Enclosing the natural occupation numbers of terephthalonitrile

Terephthalonitrile, C₈H₄N₂, has the SMILES N#Cc1ccc(C#N)cc1, whose order numbers its heavy atoms. It is held planar, with these (y, z) in Å and their images under y → −y and z → −z: N1 (0, 3.99), C2 (0, 2.83), C3 (0, 1.40), C4 (−1.22, 0.69). Hydrogens lie on the outer bisectors, with C–H = 1.09 Å. Ĥ is the Coulomb Hamiltonian of 10 π electrons (56 more are frozen) in 10 orbitals: π₁² π₂² π₃² π₄² π₅² of Hartree–Fock (RHF) in 6-31G, and the 5 virtual π combinations closest to the STO-3G space. Its rounded integrals define a finite-basis problem, not the continuum one. Energies are in mEh, with totals counted from E(RHF) = −413.994 Eh. The Fock levels are π₁ −588 (16% each on C3 and C6), π₂ −537 (22% each on C2 and C7), π₃ −482 (22% each on N1 and N8), π₄ −393, π₅ −371 (24% each on C3 and C6), π₆ 98 (21% each on C3 and C6), π₇ 185, π₈ 263 (18% each on C2 and C7), π₉ 364 (22% each on C2 and C7) and π₁₀ 447 (16% each on C3 and C6). Percentages are uncertified weights of orbitals on atoms and, below, of vectors in excitations i → a of the RHF determinant (only the largest are listed).

ψ is the lowest of 5048 ¹Ag states (in D₂h), and n₁ ≥ … ≥ n₁₀ are the eigenvalues of its spin-summed one-electron density matrix. Given sharp floors L under its energy and β under the next level, bound them from the energies E and occupations of trial states φ: configuration interaction truncated by excitation rank. Bounds are rounded outwards. Widths are taken from the printed bounds; other table entries, intermediate steps and diagnostics use unrounded values.

As an exception, sums of occupations come from their rounded bounds. The margin (±) from Weyl's inequality is rounded up.

The second ¹Ag level (24% π₃ → π₆), rounded down, is β = 180. A verified Cholesky factorization of Ĥ − β plus a rank-one term proves that only ψ lies below it (this step needs the whole matrix, and is not timed below). A converged Temple bound gives L ≈ −131.754. By Eckart, the angle between φ and ψ has sin²θ ≤ (E − L)/(β − L). Half of any orbital's occupation is a probability, sin²α, and no measurement separates two states by more than their angle, so α moves by at most θ. By min–max this holds for each n_k.

CISDTQ lies 0.78117 above L, so θ ≤ arcsin √(0.78117/311.754) ≈ 0.05008. Its n₆ = 0.1092 has α = 0.2358, so ψ's lies between 2 sin²(0.2358 − θ) and 2 sin²(0.2358 + θ), in [0.068, 0.160]. Its n₅ = 1.9003 has α = 1.3456, so ψ's lies between 2 sin²(1.3456 − θ) and 2 sin²(1.3456 + θ), in [1.852, 1.940]. Weyl's inequality with the trace distance gives only n₆ = 0.1092 ± 0.101. The last column divides by the uncertified true n₆ = 0.112.
φ | dimension | ms to find φ | E − L | θ ≤ | true θ (uncertified) | n₅ of φ | of ψ | n₆ of φ | of ψ | width/n₆
RHF | 1 | <0.1 | 132 | 0.708 | 0.42 | 2 | [1.154, 2] | 0 | [0, 0.846] | 7.6
CISD | 110 | 0.7 | 14.7 | 0.220 | 0.12 | 1.9302 | [1.686, 2] | 0.0777 | [0, 0.329] | 2.9
CISDT | 550 | 16 | 13.4 | 0.209 | 0.11 | 1.9263 | [1.694, 2] | 0.0815 | [0, 0.321] | 2.9
CISDTQ | 1740 | 470 | 0.781 | 0.0501 | 0.020 | 1.9003 | [1.852, 1.940] | 0.1092 | [0.068, 0.160] | 0.82
CISDTQ5 | 3308 | 3700 | 0.594 | 0.0437 | 0.017 | 1.8995 | [1.857, 1.935] | 0.1099 | [0.073, 0.154] | 0.72
CISDTQ56 | 4498 | 10000 | 0.0148 | 0.00690 | 0.0022 | 1.8975 | [1.891, 1.904] | 0.1120 | [0.105, 0.119] | 0.12

With CISDTQ56's θ ≤ 0.00690:
occupation | φ's natural orbital | in φ | α | in ψ
n₁ | 95% π₁ | 1.9629 | 1.4342 | [1.9590, 1.9666]
n₂ | 100% π₂ | 1.9436 | 1.4021 | [1.9389, 1.9482]
n₃ | 95% π₃ | 1.9339 | 1.3879 | [1.9288, 1.9388]
n₄ | 100% π₄ | 1.9146 | 1.3626 | [1.908, 1.921]
n₅ | 100% π₅ | 1.8975 | 1.3425 | [1.891, 1.904]
n₆ | 100% π₆ | 0.1120 | 0.2389 | [0.105, 0.119]
n₇ | 100% π₇ | 0.0845 | 0.2070 | [0.079, 0.091]
n₈ | 96% π₈ | 0.0661 | 0.1829 | [0.0612, 0.0712]
n₉ | 100% π₉ | 0.0516 | 0.1613 | [0.0472, 0.0561]
n₁₀ | 96% π₁₀ | 0.0333 | 0.1294 | [0.0298, 0.0370]

The weak occupations, from n₆ on, add up to [0.322, 0.375], while 10 less the others gives [0.321, 0.375]. Between 0.02 and 1.98, a common rule for choosing active orbitals, lie n₁ to n₁₀, and provably no others. Lowering L by 0.1 would widen n₆ to [0.095, 0.131], by 1 to [0.065, 0.171] and by 10 to [0.007, 0.327].